Is there a bond in the 11nδg state of He₂³⁺?

An electron in ℝ³ has H = −½Δ − 2/r_A − 2/r_B in atomic units, with A and B fixed R apart. In ξ = (r_A+r_B)/R and η = (r_B−r_A)/R, the level that becomes 11n in the united atom, 11nδg, has axial angular momentum m = 2, no node in ξ and 8 nodes in η. With its energy E(R), does W = E + 4/R have a well, or dip under its limit at infinite R?

Bounds are rounded outwards (lower ones down, upper ones up), with the well's depth rounded down and distances after "good to" up. The percentage comes from the printed numbers.

At large R, 11nδg becomes the symmetric pair of n = 7 parabolic states with n₁ = 0, n₂ = 4, at −2/49. There W ≈ −2/49 + 2/R − 42/R² − 588/R³ (uncertified), which repels at long range through the charges 2 and 1 of the fragments.

With E = −2p²/R², 2r_Ar_B(H−E) is the sum of X = −∂(ξ²−1)∂ + 4/(ξ²−1) + p²(ξ²−1) − 4Rξ on ξ > 1 and Y = −∂(1−η²)∂ + 4/(1−η²) + p²(1−η²) on |η| < 1. X's lowest eigenvalue α and Y's ninth β grow with p and cancel at the level, so 11nδg lies above a trial energy exactly when α + β > 0 there. On Laguerre and Legendre series, X and Y are diagonal plus a sum of squares. Dropping the squares beyond a cut gives exact floors under α and β, and zeroing the coefficients beyond it gives ceilings.
An uncertified scan of the curve suggests three distances, and their energies the trial value W = −0.026952, where p² = 2R + 0.013476R²:
R = 80, p² ≈ 246.25: α ≥ −257.4 and β ≥ 258.0, so α + β ≥ 0.6.
R = 85, p² ≈ 267.36: α ≤ −274.042 and β ≤ 274.038, so α + β ≤ −0.004.
R = 90, p² ≈ 289.16: α ≥ −290.705 and β ≥ 290.712, so α + β ≥ 0.007.
So W is under −0.026952 at 85 but above it at 80 and 90, and has a minimum between. Shorter cuts at N Laguerre and L Legendre terms of the right parity show how many that takes:
N | L | W(80) ≥ | W(85) ≤ | W(90) ≥ | well? | time
3 | 7 | −0.0290644 | −0.0258112 | −0.0419518 | undecided | 8 ms
3 | 8 | −0.0281721 | −0.0267212 | −0.0291095 | undecided | 8 ms
3 | 9 | −0.0269021 | −0.0269287 | −0.0273606 | undecided | 40 ms
3 | 10 | −0.0268028 | −0.0269500 | −0.0270076 | undecided | 7 ms
4 | 11 | −0.0267543 | −0.0269533 | −0.0269513 | yes | 8 ms
5 | 12 | −0.0267536 | −0.0269534 | −0.0269502 | yes | 8 ms

Closer triples narrow it. W(87) is at least 3.2×10⁻⁶ under W(86) and 1.8×10⁻⁶ under W(88). W(87) is at least 2.0×10⁻⁷ under W(86.8) and 1.3×10⁻⁹ under W(87.2). So a minimum lies within 0.2 of 87, where W ≤ −0.0269665.

Here are more enclosures along 11nδg. The kinetic energy T, and W's slope, which the virial theorem gives as −(W+T)/R from unrounded values, are uncertified.
R | E | W + 2/49 | T | slope
52 | [−0.0868, −0.0867] | [0.0309, 0.0311] | 0.0868 | −0.0015
70 | [−0.08195, −0.08194] | [0.01600, 0.01602] | 0.0496 | −0.00035
87 | [−0.072944, −0.072943] | [0.013849, 0.013851] | 0.0270 | −5.0×10⁻⁷
98.1 | [−0.067657, −0.067656] | [0.013934, 0.013936] | 0.0269 | −1.2×10⁻⁷
110 | [−0.063531, −0.063530] | [0.013648, 0.013650] | 0.0323 | −4.6×10⁻⁵
140 | [−0.05760, −0.05759] | [0.01178, 0.01180] | 0.0377 | −6.2×10⁻⁵
220 | [−0.05085, −0.05084] | [0.00814, 0.00816] | 0.0398 | −3.2×10⁻⁵

To cover the gaps between these points, note that the product RE falls as R grows, with slope −T. So a floor under E at R keeps W ≥ −0.02705 inwards as far as (RE + 4)/(−0.02705):
E(98.1) ≥ −0.06766 gives RW ≥ −2.637446, good to 97.51.
E(97.51) ≥ −0.06791 gives RW ≥ −2.6219041, good to 96.93.
E(96.93) ≥ −0.06816 gives RW ≥ −2.6067488, good to 96.37.
E(96.37) ≥ −0.0684 gives RW ≥ −2.591708, good to 95.82.
E(95.82) ≥ −0.06864 gives RW ≥ −2.5770848, good to 95.28.
E(95.28) ≥ −0.06888 gives RW ≥ −2.5628864, good to 94.75.
E(94.75) ≥ −0.06912 gives RW ≥ −2.54912, good to 94.24.
E(94.24) ≥ −0.06935 gives RW ≥ −2.535544, good to 93.74.
E(93.74) ≥ −0.06958 gives RW ≥ −2.5224292, good to 93.26.
E(93.26) ≥ −0.06981 gives RW ≥ −2.5104806, good to 92.81.
In all, 57 steps reach 0, the shortest 0.26 long at R = 87.5. W ≥ −0.02698 takes 165 steps (0.8 s). W ≥ −0.026969 takes 402 steps (1.9 s).

So the least W for R ≤ 98.1 is in [−0.026969, −0.0269665], a gap of 3.0% of the depth 8.46×10⁻⁵ that comes next. Leaving the well outwards costs at least 8.46×10⁻⁵ hartree, as W(98.1) ≥ −0.0268819. Its bottom is at least 0.013 above −2/49, so this well is only metastable.